A one-dimensional cluster ABCD with contact forces

The real line holds one particle A of mass 3, one particle B of mass 1, one particle C of mass 3 and one particle D of mass 1. H = Σpᵢ²/2mᵢ + Σgᵢⱼδ(xᵢ − xⱼ) over six pairs (ħ = 1), where g(AB) = 0, g(AC) = −1, g(AD) = −1, g(BC) = −4, g(BD) = −1 and g(CD) = 0. Is ABCD stable, and where is the bottom E of its spectrum?

Decimal bounds, including those on the margin of stability, are rounded outwards (lower ones down, upper ones up). Percentages come from the printed bounds.

A pair of reduced mass μ has the cusp exp(−κ|x|), with κ = −μg: κ(AB) = 0 × 3/4 = 0, κ(AC) = 1 × 3/2 = 3/2, κ(AD) = 1 × 3/4 = 3/4, κ(BC) = 4 × 3/4 = 3, κ(BD) = 1 × 1/2 = 1/2 and κ(CD) = 0 × 3/4 = 0. So AC is bound at −½ × 3/2 × 1 = −3/4, AD is bound at −½ × 3/4 × 1 = −3/8, BC is bound at −½ × 3 × 4 = −6 and BD is bound at −½ × 1/2 × 1 = −1/4.

Hall–Post: the internal kinetic energy is the sum of the pairs' relative ones with weights (mᵢ + mⱼ)/8, and each weight divides that pair's energy. That gives E ≥ −(3/4)/(3/4) − (3/8)/(1/2) − 6/(1/2) − (1/4)/(1/4) = −59/4 = −14.7500.

Barta: E is at least the least Hψ/ψ of any positive ψ. The product ψ of the six cusps cancels every δ, and decays in each gap at the rate a = Σκ of the pairs spanning it. With vᵢ = −∂ᵢ ln ψ/mᵢ, the twelve orderings up to reflection have
ordering | a | v | Hψ/ψ = −Σ½mv² | probability
ABCD | 9/4, 23/4, 5/4 | −3/4, −7/2, 3/2, 5/4 | −89/8 | 0.0968
ABDC | 9/4, 23/4, 9/2 | −3/4, −7/2, 5/4, 3/2 | −89/8 | 0.0269
ACBD | 9/4, 15/4, 5/4 | −3/4, −1/2, 5/2, 5/4 | −41/8 | 0.1484
ACDB | 9/4, 15/4, 7/2 | −3/4, −1/2, 1/4, 7/2 | −59/8 | 0.0530
ADBC | 9/4, 2, 9/2 | −3/4, 1/4, −5/2, 3/2 | −59/8 | 0.0773
ADCB | 9/4, 2, 7/2 | −3/4, 1/4, −1/2, 7/2 | −59/8 | 0.0994
BACD | 7/2, 23/4, 5/4 | −7/2, −3/4, 3/2, 5/4 | −89/8 | 0.0622
BADC | 7/2, 23/4, 9/2 | −7/2, −3/4, 5/4, 3/2 | −89/8 | 0.0173
BCAD | 7/2, 2, 5/4 | −7/2, 1/2, 1/4, 5/4 | −59/8 | 0.1789
BDAC | 7/2, 15/4, 9/2 | −7/2, −1/4, −1/4, 3/2 | −77/8 | 0.0265
CABD | 9/2, 15/4, 5/4 | −3/2, 1/4, 5/2, 5/4 | −59/8 | 0.0742
CBAD | 9/2, 2, 5/4 | −3/2, 5/2, 1/4, 5/4 | −59/8 | 0.1391
The least value, in ABCD, ABDC, BACD and BADC, proves E ≥ −89/8 = −11.1250. The probabilities go as 1/Πa, and averaging with their unrounded values gives E ≤ −17801/2264 ≤ −7.8626.

The v need not be a gradient. Squaring ∂ᵢ + mᵢvᵢ proves E ≥ −max Σ½mv² whenever the separation speeds of two neighbours, before and after their exchange, add up to at least −2g: 0 for AB, 2 for AC, 2 for AD, 8 for BC, 2 for BD and 0 for CD. The optimum rounds to this, with v reversed and negated in mirror images.
ordering | v | Σ½mv²
ABCD | −0.67, −2.93, 1.26, 1.17 | 8.03165
ABDC | −0.66, −2.94, 1.16, 1.25 | 7.99175
ACBD | −0.87, −0.7, 3.11, 1.61 | 8.00245
ACDB | −0.86, −0.41, 0.15, 3.65 | 8.03405
ADBC | −0.92, −0.12, −2.22, 1.69 | 8.02515
ADCB | −0.84, 0.13, −0.43, 3.66 | 8.042
BACD | −2.93, −0.67, 1.27, 1.15 | 8.0464
BADC | −2.94, −0.66, 1.14, 1.26 | 8.0064
BCAD | −3.63, 0.34, 0.4, 1.43 | 8.0243
BDAC | −3.19, −0.38, −0.18, 1.37 | 8.0242
CABD | −1.58, 0.25, 2.41, 1.6 | 8.0224
CBAD | −1.59, 2.44, 0.28, 1.48 | 7.98175
In BCAD, for instance, BC has 3.97 + 4.03 = 8 with CBAD, CA has 0.06 + 1.94 = 2 with BACD and AD has 1.03 + 0.97 = 2 with BCDA. Hence E ≥ −8.0464.

For an upper bound, let the rate in a gap depend freely on the two groups that it separates: a = 2.4 for A–BCD, 3.5 for B–ACD, 4.6 for C–ABD, 1.4 for D–ABC, 5.4 for AB–CD, 4.1 for AC–BD and 2.3 for AD–BC.
ordering | probability | v | Σ½mv² | contacts Σga
ABCD | 0.1053 | −0.8, −3, 4/3, 1.4 | 9.107 | −21.6
ABDC | 0.0321 | −0.8, −3, 0.8, 23/15 | 9.307 | −5.4
ACBD | 0.1387 | −0.8, −17/30, 2.7, 1.4 | 6.067 | −2.4 − 16.4 − 1.4 = −20.2
ACDB | 0.0555 | −0.8, −17/30, 0.6, 3.5 | 7.747 | −2.4 − 3.5 = −5.9
ADBC | 0.0753 | −0.8, 0.1, −2.3, 23/15 | 7.137 | −2.4 − 2.3 − 18.4 = −23.1
ADCB | 0.0989 | −0.8, 0.1, −0.4, 3.5 | 7.330 | −2.4 − 14 = −16.4
BACD | 0.0722 | −3.5, −19/30, 4/3, 1.4 | 10.37 | −5.4
BADC | 0.0220 | −3.5, −19/30, 0.8, 23/15 | 10.57 | −5.4
BCAD | 0.1696 | −3.5, 0.4, 0.3, 1.4 | 7.480 | −14 − 2.3 − 1.4 = −17.7
BDAC | 0.0290 | −3.5, −0.6, −1/6, 23/15 | 9.873 | −3.5 − 4.1 − 4.6 = −12.2
CABD | 0.0724 | −23/15, 1/6, 2.7, 1.4 | 8.193 | −4.6 − 1.4 = −6
CBAD | 0.1290 | −23/15, 2.3, 0.3, 1.4 | 7.287 | −18.4 − 1.4 = −19.8
The unrounded entries give E ≤ −7.9313, and sums of 3, 8 and 24 such functions give −7.9380, −7.9587 and −7.9653 (0.57 s).

Against E ≤ −7.9653, relative gaps are 85% for Hall–Post, 40% for Barta and 0.68% for the unrounded v, whose bound is −8.0195 (10 ms). Uncertified, the optimum's multipliers (and the trial state) give probability 0.159 (0.166) to BCAD, 0.129 (0.139) to ACBD and 0.121 (0.122) to CBAD, the trial state's three likeliest orderings, while ⟨δ⟩ is 1.21 (1.25) for AB, 1.80 (1.76) for AC, 1.07 (1.06) for AD, 3.04 (3.04) for BC, 1.02 (0.96) for BD and 0.91 (0.93) for CD.

The same bound on the fragments gives thresholds of at least −6.8426 for D + ABC, at least −6.3865 for A + BCD, −51/8 for AD + BC, at least −1.1586 for B + ACD, −1 for AC + BD, at least −0.6957 for C + ABD and 0 for AB + CD. So ABCD is stable, by at least 1.1227, or about 14% of |E|.